Building Bazley's bound for ¹A₁, ³A₁ and ³B₂ in LiH₂³⁺ (equilateral triangle, R = 1.25 bohr)

Two electrons move in the continuum around fixed nuclei: Li, H(1) and H(2) form an equilateral triangle of side R, where R = 1.25. In atomic units Ĥ = h₁ + h₂ + 1/r₁₂, with h = −∇²/2 − 3/r_Li − 1/r_H(1) − 1/r_H(2). Energies omit the nuclear repulsion, 1/1.25 + 2·3/1.25 = 5.6. The point group is C2v, with Li at (0, 0, 0.43), H(1) at (0, 0.63, −0.65) and H(2) at (0, −0.63, −0.65). In each of the sectors ¹A₁ (totally symmetric), ³A₁ and ³B₂ (transforming like y), the levels are E₀ ≤ E₁ ≤ …, with each multiplet counted once. Which configurations carry the lower bound on E₀?

Bounds are rounded outwards (lower ones down, upper ones up). Gaps and percentages come from the printed numbers.

The states of h below −0.59 are counted by the eigenvalues above 1 of its Birman–Schwinger kernel. Expanding that in 1950 Sturmians, with a bound on the rest, shows that eigenvalue number 31 is at most 0.943, so there are only 30: 13×a₁ + 7×b₂ + 7×b₁ + 3×a₂. Gaussian orbitals |i⟩ approximate those, and 5×a₁ + 2×b₂ + 2×b₁ + a₂ more, marked °, allow for correlation. Bounds on their residuals prove h ≥ Σ eᵢ|i⟩⟨i| − 0.59(1 − P), where P projects on all 40. These are the main ones used below, with their radius about the centre of charge, their mean inverse distance from each kind of centre (which shows where they sit) and their e:

orbital | √⟨r²⟩ | ⟨1/r_Li⟩ | ⟨1/r_H(1)⟩ | e
1a₁ | 0.690 | 2.96 | 0.84 | −6.138
2a₁ | 1.18 | 1.04 | 1.23 | −3.216
1b₂ | 1.36 | 0.88 | 0.96 | −2.649
3a₁ | 1.9 | 0.86 | 0.51 | −2.055
2b₂ | 2.1 | 0.63 | 0.66 | −1.512
4a₁ | 2.3 | 0.59 | 0.61 | −1.473
5a₁ | 2.7 | 0.50 | 0.50 | −1.357
3b₂ | 3.1 | 0.44 | 0.44 | −1.228
7a₁ | 3.8 | 0.42 | 0.30 | −1.037
8a₁ | 4.3 | 0.33 | 0.34 | −0.819
7b₂ | 5.4 | 0.26 | 0.26 | −0.710
13a₁ | 6.3 | 0.25 | 0.20 | −0.626
14a₁° | 2.3 | 1.46 | 0.74 | −0.270
9b₂° | 2.5 | 1.16 | 0.82 | −0.075
17a₁° | 2.4 | 1.88 | 0.70 | 0.149
18a₁° | 1.2 | 2.05 | 1.48 | 1.323

Without repulsion a configuration has its bare energy, the sum of its e. A state with an electron outside P is only known to lie above −6.138 − 0.59 = −6.728, a ceiling on every bound from these orbitals. Bazley's projection restores part of the repulsion: by Cauchy–Schwarz, 1/r₁₂ is at least the operator that is (Q r₁₂ Q)⁻¹ on a set Q of configurations and 0 elsewhere, so that replacement lowers every level. A bound is set either by an eigenvalue of the matrix inside Q or by something left outside. Q starts from the lowest configuration. Each later step adds the lowest one outside if that holds the bound down, and otherwise the one that gains most at that step. The first few give a certificate: with their bare energies D on a diagonal and a rounded matrix M ≥ Q r₁₂ Q, completing squares in D + M⁻¹ − x leaves as many negative ones as there are eigenvalues below x. That is done with the exact M⁻¹ and shown rounded, without terms under 0.0005, and rounding M and x can leave it a little below the table's row for the same configurations. The conclusions use each table's last row, and not these short certificates.

¹A₁ has 18·19/2 (a₁⊗a₁) + 9·10/2 (b₂⊗b₂) + 9·10/2 (b₁⊗b₁) + 4·5/2 (a₂⊗a₂) = 271 configurations. From above, 256 correlated Gaussians give −10.5808, which leaves 1.6952 to recover from bare (1a₁)².

added to Q | its bare energy | bound set by | E₀ ≥ | recovered
(1a₁)² | −6.138 − 6.138 = −12.276 | Q's matrix | −10.924 | 79.8%
1a₁ 3a₁ | −6.138 − 2.055 = −8.193 | Q's matrix | −10.894 | 81.5%
1a₁ 2a₁ | −6.138 − 3.216 = −9.354 | Q's matrix | −10.869 | 83.0%
1a₁ 17a₁° | −6.138 + 0.149 = −5.989 | Q's matrix | −10.851 | 84.1%
1a₁ 7a₁ | −6.138 − 1.037 = −7.175 | Q's matrix | −10.838 | 84.8%
1a₁ 13a₁ | −6.138 − 0.626 = −6.764 | Q's matrix | −10.824 | 85.7%
1a₁ 18a₁° | −6.138 + 1.323 = −4.815 | Q's matrix | −10.812 | 86.4%
all 271 |  | Q's matrix | −10.705 | 92.7%

For the first three, with x = −10.87:

rows of M | rows of M⁻¹, to four decimals | diagonal of D + M⁻¹ − x
0.740  −0.182  −0.172 | 1.4257  0.1388  0.1731 | 0.0197
−0.182  1.711  0.127 | 0.1388  0.6022  −0.0400 | 3.2792
−0.172  0.127  1.315 | 0.1731  −0.0400  0.7870 | 2.3030

The quadratic form is about 3.279(v₂ + 0.042v₁ − 0.012v₃)² + 2.302(v₃ + 0.076v₁)² + 0.0006v₁². Outside Q nothing is below 1a₁ 4a₁ at −7.611, so E₀ ≥ −10.87, against the table's −10.869.

³A₁ has 18·17/2 (a₁⊗a₁) + 9·8/2 (b₂⊗b₂) + 9·8/2 (b₁⊗b₁) + 4·3/2 (a₂⊗a₂) = 231 configurations. From above, 256 correlated Gaussians give −8.5900, which leaves 0.7640 to recover from bare 1a₁ 2a₁.

added to Q | its bare energy | bound set by | E₀ ≥ | recovered
1a₁ 2a₁ | −6.138 − 3.216 = −9.354 | Q's matrix | −8.670 | 89.5%
1a₁ 4a₁ | −6.138 − 1.473 = −7.611 | Q's matrix | −8.660 | 90.8%
2a₁ 3a₁ | −3.216 − 2.055 = −5.271 | Q's matrix | −8.654 | 91.6%
1a₁ 5a₁ | −6.138 − 1.357 = −7.495 | Q's matrix | −8.650 | 92.1%
1a₁ 14a₁° | −6.138 − 0.270 = −6.408 | Q's matrix | −8.647 | 92.5%
1a₁ 8a₁ | −6.138 − 0.819 = −6.957 | Q's matrix | −8.642 | 93.2%
1a₁ 18a₁° | −6.138 + 1.323 = −4.815 | Q's matrix | −8.639 | 93.6%
all 231 |  | Q's matrix | −8.604 | 98.2%

For the first three, with x = −8.655:

rows of M | rows of M⁻¹, to four decimals | diagonal of D + M⁻¹ − x
1.461  −0.258  −0.180 | 0.7046  0.0764  0.0540 | 0.0056
−0.258  2.368  0.016 | 0.0764  0.4306  0.0029 | 1.4746
−0.180  0.016  2.328 | 0.0540  0.0029  0.4337 | 3.8177

The quadratic form is about 3.818(v₃ + 0.014v₁ + 0.001v₂)² + 1.475(v₂ + 0.052v₁)² + 0.0009v₁². Outside Q nothing is below 1a₁ 3a₁ at −8.193, so E₀ ≥ −8.655, against the table's −8.654.

³B₂ has 18·9 (a₁⊗b₂) + 9·4 (b₁⊗a₂) = 198 configurations. From above, 256 correlated Gaussians give −8.0390, which leaves 0.7480 to recover from bare 1a₁ 1b₂.

added to Q | its bare energy | bound set by | E₀ ≥ | recovered
1a₁ 1b₂ | −6.138 − 2.649 = −8.787 | Q's matrix | −8.118 | 89.4%
1a₁ 3b₂ | −6.138 − 1.228 = −7.366 | Q's matrix | −8.105 | 91.2%
1a₁ 9b₂° | −6.138 − 0.075 = −6.213 | Q's matrix | −8.097 | 92.2%
1a₁ 7b₂ | −6.138 − 0.710 = −6.848 | Q's matrix | −8.089 | 93.3%
1b₂ 3a₁ | −2.649 − 2.055 = −4.704 | Q's matrix | −8.083 | 94.1%
1b₂ 17a₁° | −2.649 + 0.149 = −2.500 | Q's matrix | −8.081 | 94.4%
2a₁ 2b₂ | −3.216 − 1.512 = −4.728 | Q's matrix | −8.079 | 94.7%
all 198 |  | Q's matrix | −8.053 | 98.1%

For the first three, with x = −8.098:

rows of M | rows of M⁻¹, to four decimals | diagonal of D + M⁻¹ − x
1.494  −0.349  −0.165 | 0.7000  0.0936  0.0791 | 0.0110
−0.349  2.974  −0.431 | 0.0936  0.3598  0.0866 | 1.0918
−0.165  −0.431  1.969 | 0.0791  0.0866  0.5335 | 2.4185

The quadratic form is about 2.418(v₃ + 0.033v₁ + 0.036v₂)² + 1.089(v₂ + 0.083v₁)² + 0.0008v₁². Outside Q nothing is below 1a₁ 2b₂ at −7.650, so E₀ ≥ −8.098, against the table's −8.097.

Taking out of the full Q every configuration with an orbital of one symmetry lowers the bounds by:

orbitals | ¹A₁ | ³A₁ | ³B₂
a₁ | 1.571 (to bare (1a₁)²) | 0.750 (to bare 1a₁ 2a₁) | 0.734 (to bare 1a₁ 1b₂)
b₂ | 0.020 | 0.004 | 0.734 (to bare 1a₁ 1b₂)
b₁ | 0.020 | 0.003 | 0.003
a₂ | under 0.001 | under 0.001 | 0.003

The full bounds took 19 s. In the vector that attains each (uncertified), the slack comes from the projected repulsion and from replacing h by e. Those two parts reach from the unrounded bound up to that vector's own true energy, and so need not add up to the gap to the Gaussians' upper bound. That gap is also given relative to the ionization energy (the ion's ground energy, from a separate trial function, less this level's upper bound: −6.136 + 10.580 = 4.444 for ¹A₁, −6.136 + 8.590 = 2.454 for ³A₁, −6.136 + 8.039 = 1.903 for ³B₂).

sector | leading weights | true − projected repulsion | ⟨h₁ + h₂⟩ − bare | gap
¹A₁ | (1a₁)² 0.977, 1a₁ 2a₁ 0.011, 1a₁ 3a₁ 0.0053 | 1.6073 − 1.4798 = 0.1275 | 0.0123 | 0.1242 (2.8%)
³A₁ | 1a₁ 2a₁ 0.988, 1a₁ 4a₁ 0.0047, 1a₁ 5a₁ 0.0020 | 0.7334 − 0.7247 = 0.0087 | 0.0077 | 0.0140 (0.57%)
³B₂ | 1a₁ 1b₂ 0.980, 1a₁ 3b₂ 0.011, 1a₁ 2b₂ 0.0033 | 0.7103 − 0.7008 = 0.0095 | 0.0070 | 0.0140 (0.74%)